Temple and Schur bounds for Ni₃Cu₂ as a 5-site fragment of the triangular lattice

Sites 1, 2 are Cu²⁺ (s = 1/2); sites 3, 4, 5 are Ni²⁺ (s = 1). H = Σ J Sᵢ·Sⱼ over 5 bonds (model values, cm⁻¹):
J = 40 on 1–3, 1–4, 2–3
J = −8 on 3–4, 4–5
Bound E(S), the lowest energy of total spin S, and find the ground state's spin.

Bounds are rounded outwards (lower ones down, upper ones up), and the squared elements w and the terms of Schur's sum are rounded up. Errors and differences come from the printed numbers.

With S(…) summing spins, H is H₀ = 40 S₂·S₃ − 8 S(2,3)·S₄ + 40 S₁·S(2,3,4) plus V = −40 S₁·S₂ + 8 S₂·S₄ − 8 S₄·S₅. If S(2,3), S(2,3,4) and S(1,2,3,4) have spins a, b and c, H₀ has Kambe's levels ε = 24 a(a+1) − 24 b(b+1) + 20 c(c+1) − 62. Piece by piece,
  −40 S₁·S₂ ≥ −40×(1/2)×(1/2) = −10
  8 S₂·S₄ ≥ −8×(1/2)×(1 + 1) = −8
  −8 S₄·S₅ ≥ −8×1×1 = −8
So V ≥ −10 − 8 − 8 = −26.

By Weyl, a sector's nth level is at least its nth ε − 26; ρ is this bound for n = 2. Its first Kambe state has ⟨H⟩ = η ≥ E, where each bond of V adds J × projection factors × the dot product of the groups it joins. V's squared elements w to other states follow from 6j symbols, and only nonzero ones are listed. Temple gives E ≥ η − Σw/(ρ − η) if η < ρ. The Schur complement gives E ≥ L if L < ρ and Σ w/(ε − 26 − L) ≤ η − L.

S = 2, 8 multiplets: (a, b, c) = (1/2, 3/2, 1) at ε = −94, (3/2, 5/2, 2) at −62, (1/2, 1/2, 1) at −22, (3/2, 3/2, 1) at −22, …
  η = −94 − 40×(−1/9)×(−5/4) + 8×(−1/3)×(1/2) − 8×(5/6) = −968/9, between −107.5556 and −107.5555, and ρ = −88.
  To (1/2, 1/2, 1) at −22: w = (−2×40 − 3×8)²×1/162 < 66.766
  To (3/2, 3/2, 1) at −22: w = (−40 − 3×8)²×5/81 < 252.84
  To (1/2, 3/2, 2) at −14: w = 8²×1/4 = 16
  To (3/2, 1/2, 1) at 50: w = 40²×1/81 < 19.754
  Temple: E ≥ −107.5556 − 355.36/19.5555 ≥ −125.73, worse than Weyl's −120.
  Schur: L = −112.85 works, as 66.766/64.85 + 252.84/64.85 + 16/72.85 + 19.754/136.85 ≤ 1.0296 + 3.8989 + 0.2197 + 0.1444 = 5.2926 ≤ 5.2944.

S = 1, 9 multiplets: (a, b, c) = (1/2, 3/2, 1) at ε = −94, (1/2, 1/2, 0) at −62, (3/2, 5/2, 2) at −62, (1/2, 1/2, 1) at −22, …
  η = −94 − 40×(−1/9)×(−5/4) + 8×(−1/3)×(1/2) − 8×(5/6)×(−1) = −848/9, between −94.223 and −94.222, and ρ = −88.
  To (1/2, 1/2, 0) at −62: w = 8²×4/9 < 28.45
  To (1/2, 1/2, 1) at −22: w = (−2×40 + 3×8)²×1/162 < 19.36
  To (3/2, 3/2, 1) at −22: w = (−40 − 3×8)²×5/81 < 252.9
  To (1/2, 3/2, 2) at −14: w = 8²×5/36 < 8.889
  To (3/2, 1/2, 1) at 50: w = 40²×1/81 < 19.76
  Temple: E ≥ −94.223 − 329.359/6.222 ≥ −147.16, worse than Weyl's −120.
  Schur: L = −101.68 works, as 28.45/13.68 + 19.36/53.68 + 252.9/53.68 + 8.889/61.68 + 19.76/125.68 ≤ 2.08 + 0.361 + 4.712 + 0.145 + 0.158 = 7.456 ≤ 7.457.

S = 0, 4 multiplets: (a, b, c) = (1/2, 3/2, 1) at ε = −94, (1/2, 1/2, 1) at −22, (3/2, 3/2, 1) at −22, (3/2, 1/2, 1) at 50.
  η = −94 − 40×(−1/9)×(−5/4) + 8×(−1/3)×(1/2) − 8×(5/6)×(−2) = −788/9, between −87.5556 and −87.5555, and ρ = −48.
  To (1/2, 1/2, 1) at −22: w = (−40 + 3×8)²×2/81 < 6.321
  To (3/2, 3/2, 1) at −22: w = (−40 − 3×8)²×5/81 < 252.84
  To (3/2, 1/2, 1) at 50: w = 40²×1/81 < 19.754
  Temple: E ≥ −87.5556 − 278.915/39.5555 ≥ −94.61.
  Schur: L = −93.43 works, as 6.321/45.43 + 252.84/45.43 + 19.754/117.43 ≤ 0.1392 + 5.5655 + 0.1683 = 5.873 ≤ 5.8744.

Diagonalization certifies −110.8470 ≤ E(2) ≤ −110.8469. Errors from that upper end, relative to η − E ≈ −107.5555 + 110.8469 = 3.2914, with Schur and Ritz keeping the lowest Kambe states exactly:
  Weyl: ≥ −120 (278%)
  Temple: ≥ −125.73 (452%)
  1 state: ≥ −112.85 (61%), ≤ −107.5555 (100%)
  2 states: ≥ −112.96 (64%), ≤ −107.5555 (100%)
  4 states: ≥ −110.929 (2.5%), ≤ −110.63 (6.6%)
  5 states: ≥ −110.8560 (0.28%), ≤ −110.781 (2.0%)
  6 states: ≥ −110.8471 (<0.01%), ≤ −110.8464 (0.015%)
Schur's bound holds at every size, but need not rise with it.
Second-order perturbation theory, −107.5555 − 66.766/72 − 252.84/72 − 16/80 − 19.754/144 ≈ −112.33, is too low by 45% of η − E.

For other spins Weyl gives E(3) ≥ −88 from (3/2, 5/2, 2), E(4) ≥ 32 from (3/2, 5/2, 3). So S = 2 is lowest, by between −101.68 + 110.8469 = 9.1669 and −94.222 + 110.847 = 16.625 cm⁻¹.